CH₃ torsion in 1-methylcyclohexene: the A–E splitting

The CH₃ group of 1-methylcyclohexene (SMILES CC1=CCCCC1), in one puckered conformation, turns about its C–C bond. In cm⁻¹, on 2π-periodic functions,

H = −5.44 d²/dφ² + V, V = 809(1 − cos 3φ)/2 − 56(1 − cos 6φ)/2.

V was fitted to MP2/def2-TZVP energies along a relaxed scan, and F = 5.44 comes from the reduced moment of inertia; the rounded numbers define H.

H mixes the waves exp(imφ) only within a class of m modulo 3. Let E_A and E_E be the lowest levels for m ≡ 0 and m ≡ 1, and bound δ = E_E − E_A. All claims are about this model, not about experiment.

Bounds, including derived ones, are rounded outwards (lower ones down, upper ones up). Widths, ratios and the difference of two Ritz values come from the printed numbers.

With c = cos 3φ, V = 348.5 − 404.5c + 56c² ≥ 0. The positive function exp(bc) has local energy Hψ/ψ = V + 48.96(bc − b²(1 − c²)). At b = 1.64 that is 216.8172 − 324.2056c + 187.6828c², least at c = 0.864, so by Barta's inequality both levels are at least 76.80.

In plane waves the diagonal is 5.44m² + 376.5, and m is coupled to m ± 3 by −202.25 and to m ± 6 by 14. For E_E keep the 5 waves m = −5, −2, 1, 4, 7, whose diagonal entries are 512.5, 398.26, 381.94, 463.54, 643.06. The lowest eigenvector of this block is about (0.252, 0.574, 0.655, 0.402, 0.130), and gives E_E ≤ 88.6.

Since V ≥ 0 and E_E ≤ 88.6, on the omitted waves H − E_E is at least the diagonal matrix 5.44m² − 88.6, which is 259.56 at m = −8, 455.4 at m = 10, 569.64 at m = −11 and 830.76 at m = 13, and larger beyond. Eliminating them (a Schur complement) therefore takes at most Σₘ H_am H_mb/(5.44m² − 88.6) from the block, as a matrix in a and b. The corners lose 202.25²/259.56 + 14²/569.64 = 157.94 at m = −5 and 202.25²/455.4 + 14²/830.76 = 90.058 at m = 7; the off-diagonal entries beside them lose −10.9 and −6.22, and the diagonal loses 0.755 at m = −2 and 0.430 at m = 4. With 76.2 subtracted from its diagonal, the lowered block has the positive pivots 278.4, 189.8, 109.5, 63.02, 5.6. So E_E ≥ 76.2.

Keeping more waves of least |m| in each class gives:

waves | E_A | E_E | δ | width/final δ | time
1 | ≤ 376.5 | ≤ 382.0 | no bound | – | 2 ms
3 | [−199, 121] | [−3041, 125] | [−3162, 324] | 1.4×10⁷ | 7 ms
5 | [80.56, 87.44] | [76.2, 88.6] | [−12, 9] | 84000 | 20 ms
7 | [84.42, 84.57] | [84.35, 84.65] | [−0.22, 0.23] | 1800 | 30 ms
9 | [84.47487, 84.47562] | [84.4745, 84.4772] | [−0.0012, 0.0024] | 14 | 40 ms
11 | [84.475068332, 84.475068400] | [84.4753170, 84.4753189] | [0.0002486, 0.0002506] | 0.0080 | 60 ms
13 | [84.475068333, 84.475068371] | [84.475317477, 84.475317546] | [0.00024910, 0.00024922] | 0.00048 | 90 ms
15 | [84.4750683383, 84.4750683385] | [84.4753174876, 84.4753174883] | [0.0002491491, 0.0002491500] | 3.6×10⁻⁶ | 100 ms

With 1 wave the omitted floor, 48.96 at |m| = 3, is not above the rounded upper bound 376.5, so E_A has no Schur bound. Barta's bound misses E_A by 7.7, or 31000 times δ, and the Schur bound overtakes it with 5 waves. The two levels' brackets separate with 11 waves. The difference of two Ritz values is no bound: with 9 waves it is 0.0016. For 1-methylcyclohexene the splitting is 7.4693 to 7.4694 MHz, 4.58×10⁻⁵ of the free rotor's value 5.44 cm⁻¹.

Changing one thing at a time:

change | waves | E_A | δ | lower end/0.0002491491
CD₃ (F = 2.8) | 19 | [60.712, 60.713] | [4.743×10⁻⁷, 4.744×10⁻⁷] | 0.00190
CT₃ (F = 1.92) | 21 | [50.299, 50.300] | [4.890×10⁻⁹, 4.892×10⁻⁹] | 1.96×10⁻⁵
cos 6φ term dropped | 17 | [96.345, 96.346] | [0.000157420, 0.000157421] | 0.632
coefficient 809 lowered to 690 | 13 | [76.017, 76.018] | [0.0007747, 0.0007749] | 3.11
coefficient 809 raised to 930 | 15 | [92.362, 92.363] | [8.462×10⁻⁵, 8.463×10⁻⁵] | 0.340

Without the term in cos 6φ H is Mathieu's operator with q = 809/48.96 ≈ 16.5237. The deep-well formula 293.76·√(2/π)·q^(3/4)·exp(−4√q) gives 0.0001667, which is 1.06 times the certified 0.000157420.

Gaps and ratios use the printed bounds unless stated. Intermediate decimals and uncertified values are each rounded from full precision. The final splitting is the row with 15 waves.